Moment hierarchy for the mixed-spin (1, 1/2) Heisenberg model on a bond-depleted triangular lattice, J = (1, 1, 1)

Spins 1 (A sites) and 1/2 (B sites) sit on an infinite triangular lattice with 1/4 of its bonds removed. Its 2D cell has four sites (A1, A2, B1, B2), and B1(0,−1) is B1 shifted by (0,−1) cells. Each cell's nine bonds form three symmetry classes:
class 1, J₁ = 1: A1–A2 (making dimers)
class 2, J₂ = 1: A1–B1, A1–B2, A2–B1, A2–B2 (making squares)
class 3, J₃ = 1: A1–B1(0,−1), A1–B2(−1,1), A2–B1(1,−1), A2–B2(0,1) (making squares)
H = Σ J Sᵢ·Sⱼ counts each bond once, with ħ = 1. Bound the ground-state energy per site, e.

Bounds and proved ranges are rounded outwards (lower ends down, upper ends up), and a tiny safety margin can shift even round values. Gaps and percentages come from the printed numbers.

Let c₁, c₂, c₃ be the means of ⟨S·S⟩ over each class. Then e = 0.25 c₁ + c₂ + c₃. Adding angular momenta shows 2c₃ ≥ −3/2 on a two-arm star (B1, A1(0,1), A2(−1,1)), 2c₂ + 2c₃ ≥ −5/2 on a four-arm star (B1, A1, A2, A1(0,1), A2(−1,1)) and c₁ + 2c₂ ≥ −2 on a triangle (B1, A1, A2). Multiplying by 0.25, 0.25 and 0.25 and summing gives e ≥ −1.5000.

Any state bounds e from above. These repeat a unit along the given cell vectors, perhaps with commuting or disjoint gates on top, so that interval arithmetic can evaluate them on the infinite lattice.
optimized unit | repeated by | e ≤
20 unentangled spins | (2,1) (1,−2) | −0.8683
20 spins with 45 commuting gates exp(−iθSᶻSᶻ), one a bond, in local axes | (2,1) (1,−2) | −1.0650
one 12-site and one 8-site cluster | (2,1) (1,−2) | −1.0097
one 12-site and one 8-site cluster joined by two 4-site and three 3-site gates | (2,1) (1,−2) | −1.0875

The matrix ⟨P†Q⟩ over any list of operators is positive semidefinite in every state. A ground state averaged over symmetries keeps its energy, so entries can be equated under translations and 4 point operations, and many vanish or coincide by spin symmetries and time reversal. Optimizing over the remaining entries, or moments, is a semidefinite program, whose dual certificate is verified in interval arithmetic. Lists are centred on A1 and B1, with 1 included, and reach is the sum of an operator's sites' distances from the centre, in bonds. For example, with A1, A2, B1 as sites 0 to 2, the matrix's real part, summed over components, includes
P \ Q | S₀ | S₁ | S₂ | iS₀×S₁ | iS₀×S₂
S₀ | 2 | c₁ | c₂ | −c₁ | −c₂
S₁ | c₁ | 2 | c₂ | c₁ | 0
S₂ | c₂ | c₂ | 3/4 | 0 | c₂
iS₀×S₁ | −c₁ | c₁ | 0 | 4 − c₁ − ⟨(S₀·S₁)²⟩ | 2c₂ − Re⟨(S₀·S₁)(S₀·S₂)⟩
iS₀×S₂ | −c₂ | 0 | c₂ | 2c₂ − Re⟨(S₀·S₁)(S₀·S₂)⟩ | 1 − (1/2)c₂

rung | operators added (how many at each centre) | moments | e ≥ | relative gap to −1.0875 | uncertified c₁, c₂, c₃ | seconds
1 | Sᵢ to reach 1 (6+5) | 11 | −2.0998 | 93% | −0.50, −0.75, −1.22 | <0.1
2 | Sᵢ to reach 3 (29+29) | 69 | −2.0998 | 93% | −0.50, −0.75, −1.22 | <0.1
3 | Sᵢ·Sⱼ on bonds to reach 3 (19+19) | 140 | −1.4653 | 35% | −1.51, −0.28, −0.81 | <0.1
4 | Sᵢ×Sⱼ on bonds to reach 5 (46+43) | 497 | −1.2290 | 13% | −0.96, −0.32, −0.67 | 0.2
5 | rank-2 SᵢSⱼ on bonds to reach 3 (19+19) | 497 | −1.2290 | 13% | −0.96, −0.32, −0.67 | 0.2
6 | products of spins two steps apart to reach 2 (51+45) | 1224 | −1.2065 | 11% | −1.12, −0.27, −0.65 | 1
7 | three-spin products to reach 2 (40+24) | 1372 | −1.1948 | 9.9% | −1.09, −0.26, −0.66 | 2
8 | Sᵢ to reach 4 (48+47); Sᵢ·Sⱼ on bonds to reach 5 (46+43); Sᵢ×Sⱼ on bonds to reach 6 (50+50); rank-2 SᵢSⱼ on bonds to reach 5 (46+43); products of spins two steps apart to reach 3 (81+63); three-spin products to reach 4 (136+112) | 4441 | −1.1833 | 8.8% | −1.08, −0.25, −0.66 | 29
Rank 2 is the symmetric traceless part of the tensor product, and pairs two steps apart get all three products. Three-spin products live on connected triples, as Sᵢ(Sⱼ·Sₖ) and Sᵢ·(Sⱼ×Sₖ). The levels of a two-arm star require 2c₃ ≥ −1.5, but rungs 1, 2 and 3 have −2.44, −2.44 and −1.62. Rung 4 has −1.34.

Starting from rung 7's −1.1948, each group of operators is either dropped or extended by one shell, and the extensions' gains were used to choose rung 8:
operators | e ≥ if dropped | next reach (how many) | moments | e ≥ if extended
Sᵢ | −1.2275 | 4 (48+47) | 1815 | −1.1936
Sᵢ·Sⱼ on bonds | −1.1992 | 4 (23+23) | 1417 | −1.1948
Sᵢ×Sⱼ on bonds | −1.2298 | 6 (50+50) | 1491 | −1.1945
rank-2 SᵢSⱼ on bonds | −1.1948 | 4 (23+23) | 1417 | −1.1948
products of spins two steps apart | −1.2058 | 3 (81+63) | 1600 | −1.1934
three-spin products | −1.2065 | 3 (92+80) | 2043 | −1.1887
Dropping Sᵢ×Sⱼ on bonds costs most, 0.035 or 33% of that rung's gap. Of the extensions that were run, that of three-spin products gains most, 0.0061 or 5.7% of that rung's gap. Adding Sᵢ·Sⱼ on bonds gained 0.6345 at first, but only 0.0044 of that is lost by dropping them now.

Rung 8 raises the −1.5000 worked out above to −1.1833, with a separate certificate that isn't printed. So −1.1833 ≤ e ≤ −1.0875, which is 0.2192 to 0.3150 below the unentangled state's −0.8683. Diagonalizing 12 sites with periods (1,1) (1,−2) gives an uncertified −1.0881. Minimizing and maximizing a mean under rung 7 and e ≤ −1.0875 bounds it too.
symmetry-averaged mean | rung 8, uncertified | best trial state | proved range
c₁ | −1.082 | −0.986 | −1.643 to 0.204
c₂ | −0.252 | −0.218 | −0.545 to −0.009
c₃ | −0.661 | −0.624 | −0.749 to −0.417
S·S on A1–A2(−1,0) (2 steps) | 0.863 | not run | ≥ −0.151
S·S on A1–A2(0,−1) (2 steps) | 0.349 | not run | −0.393 to 0.912
S·S on A1–B1(−1,0) (3 steps) | −0.161 | not run | −0.625 to 0.436
S·S on A1–A1(1,0) (3 steps) | −0.608 | not run | not run
S·S on A1–B1(1,0) (4 steps) | 0.349 | not run | not run

At other values of J₂, rung 7 and a state with commuting gates, its repeating unit and angles chosen afresh for each row, give these bounds, beside the rung's uncertified means:
J₂ | e ≥ | e ≤ | relative gap | c₁ | c₂ | c₃ | S·S on A1–A2(−1,0)
0.25 | −1.0846 | −0.9609 | 13% | −1.43 | −0.05 | −0.71 | 0.82
0.5 | −1.1039 | −0.9795 | 13% | −1.38 | −0.11 | −0.71 | 0.84
0.75 | −1.1397 | −1.0149 | 12% | −1.26 | −0.18 | −0.69 | 0.85
1.25 | −1.2718 | −1.1322 | 12% | −0.82 | −0.35 | −0.62 | 0.87
1.5 | −1.3721 | −1.2471 | 10% | −0.46 | −0.45 | −0.58 | 0.87
2 | −1.6423 | −1.5653 | 4.9% | 0.50 | −0.63 | −0.51 | 0.86